Grand potential of free fermions on the Union Jack lattice with two types of bond at T = 1/2

The infinite Union Jack lattice has sites A and B in each cell (r₁,r₂). With a bare letter meaning cell 0, the bonds of type 1 are the translates of A–B, A–B(−1,0), A–B(0,−1) and A–B(−1,−1); those of type 2 are the translates of A–A(1,0) and A–A(0,1). Spinless fermions hop with the one-particle matrix h, whose elements are −3 on type 1 and −1 on type 2, at zero chemical potential. With Boltzmann's constant 1, bound W = −T ln 2 − Ω, where Ω is the grand potential per site.

Bounds are rounded outwards (lower ones down, upper ones up), and the gaps between them come from the printed numbers. The factor by which the site weights grow is rounded up to a multiple of 1/2.

Over h's eigenvalues ε, Ω = ⟨ε⟩/2 − T⟨ln 2cosh(ε/2T)⟩. So W is the mean of g(x) = (1/2) ln cosh(√x) over the spectrum of x = h². As a sum of T ln(1 + x/ν²) over Matsubara frequencies ν, g has derivatives of alternating sign. The absolute entries of h map the site weights (6, 5) to (84, 72), at most 29/2 times as much, so x ≤ 841/4.

Summing the squares in a row of hᵏ gives the diagonal of h²ᵏ.
At A, h²: 4×3² + 4×1² = 40; h⁴: 40² + 4×18² + 4×11² + 4×6² + 8×3² + 4×1² = 3600; h⁶: 4×261² + 144² + 4×117² + 8×90² + 4×72² + 4×36² + 4×33² + 8×21² + 8×3² + 4×1² = 446656; h⁸: 3600² + 4×2430² + 4×1698² + 4×1350² + 8×738² + 4×718² + 8×486² + 4×342² + 8×174² + 4×141² + 8×63² + 4×54² + 8×31² + 8×3² + 4×1² = 64552000.
At B, h²: 4×3² = 36; h⁴: 36² + 4×18² + 4×9² + 4×6² + 8×3² = 3132; h⁶: 4×261² + 8×90² + 72² + 4×54² + 4×36² + 4×33² + 4×18² + 8×9² + 8×3² = 365688; h⁸: 3132² + 4×2106² + 4×1422² + 4×1350² + 8×738² + 4×558² + 8×378² + 4×342² + 8×174² + 4×99² + 8×63² + 4×18² + 8×9² + 8×3² = 50457420.

For k = 0, 1, …, the moments mₖ = ⟨xᵏ⟩ begin 1, 38, 3366, 406172, 57504710, 8935944948, 1470711052188. The means of (841/4 − x)xᵏ begin 689/4, 9247/2, 603059/2, 27892953, 6308840659/2, 408071373129.

A Gauss, Radau or Lobatto rule replaces the spectrum by a few weighted nodes with the same moments up to order K, fixing none, one or both ends of x's range as nodes. The others are the roots of a polynomial that is orthogonal under the weight which vanishes at those ends. The rule integrates a Hermite interpolant of g, whose remainder has one sign, so rules with a node at 0 give lower bounds and the others upper bounds.
K = 1: Lobatto gives (689/841) g(0) + (152/841) g(841/4), so W ≥ 1.247.
   Gauss gives g(38), so W ≤ 2.736.
K = 2: Radau gives (961/1683) g(0) + (722/1683) g(1683/19), so W ≥ 1.870.
   Radau gives 0.9392 g(26.84) + 0.06084 g(841/4) ≈ 2.1074 + 0.4200, so W ≤ 2.528.
K = 3: Lobatto gives 0.4821 g(0) + 0.4888 g(65.22) + 0.02911 g(841/4) ≈ 0 + 1.804 + 0.201, so W ≥ 2.005.
   Gauss, from the roots of 961x² − 139132x + 2052290, gives 0.8086 g(16.67) + 0.1914 g(128.1) ≈ 1.371 + 1.017, so W ≤ 2.388.
K = 4: Radau, from the roots of x² − 199.29x + 6964.2, gives 0.3959 g(0) + 0.50585 g(45.194) + 0.09824 g(154.1) ≈ 0 + 1.5250 + 0.5757, so W ≥ 2.100.
   Radau, from the roots of x² − 111.592x + 1244.79, gives 0.72752 g(12.571) + 0.25564 g(99.021) + 0.01684 g(841/4) ≈ 1.0379 + 1.1833 + 0.1163, so W ≤ 2.338.

Gaps are relative to the last row's midpoint, W ≈ 2.23, and some odd K are skipped.
K | W ≥ | W ≤ | gap/W
5 | 2.139 | 2.298 | 7.1%
6 | 2.177 | 2.283 | 4.8%
7 | 2.191 | 2.266 | 3.4%
8 | 2.204 | 2.258 | 2.4%
10 | 2.216 | 2.245 | 1.3%
12 | 2.221 | 2.238 | 0.76%
14 | 2.2245 | 2.2332 | 0.39%
16 | 2.2260 | 2.2310 | 0.22%
18 | 2.2269 | 2.2298 | 0.13%
20 | 2.2274 | 2.2292 | 0.081%
These rules and 20 exact moments took 0.2 s. The high-temperature series begins 19/2 − 561/4 + 203086/45 − 97758007/504 ≈ −189582, with growing terms. Over a range of T, K = 8 gives:
T | W ≥ | W ≤
2 | 1.51769 | 1.51810
1 | 1.946 | 1.959
1/2 | 2.204 | 2.258
1/4 | 2.336 | 2.429
1/8 | 2.402 | 2.515

Now reverse the hopping's sign on the A–B(−1,0) and A–A(0,1) bonds.
At A, h²: 4×3² + 4×1² = 40; h⁴: 40² + 2×11² + 2×7² + 2×6² + 8×3² + 4×1² = 2088; h⁶: 2×153² + 2×141² + 4×81² + 2×33² + 4×30² + 6×21² + 4×18² + 4×15² + 8×3² + 4×1² = 123520.
At B, h²: 4×3² = 36; h⁴: 36² + 4×9² + 2×6² + 8×3² = 1764; h⁶: 2×153² + 2×141² + 4×36² + 2×33² + 4×30² + 2×21² + 4×18² + 8×9² + 8×3² = 100440.
The moments become 1, 38, 1926, 111980, 7047110, 466170948, …, first differing at m₂. With the same K for both models, it takes K = 3 to prove that this lowers Ω, by W ≥ 2.443 against the old bound, W ≤ 2.388.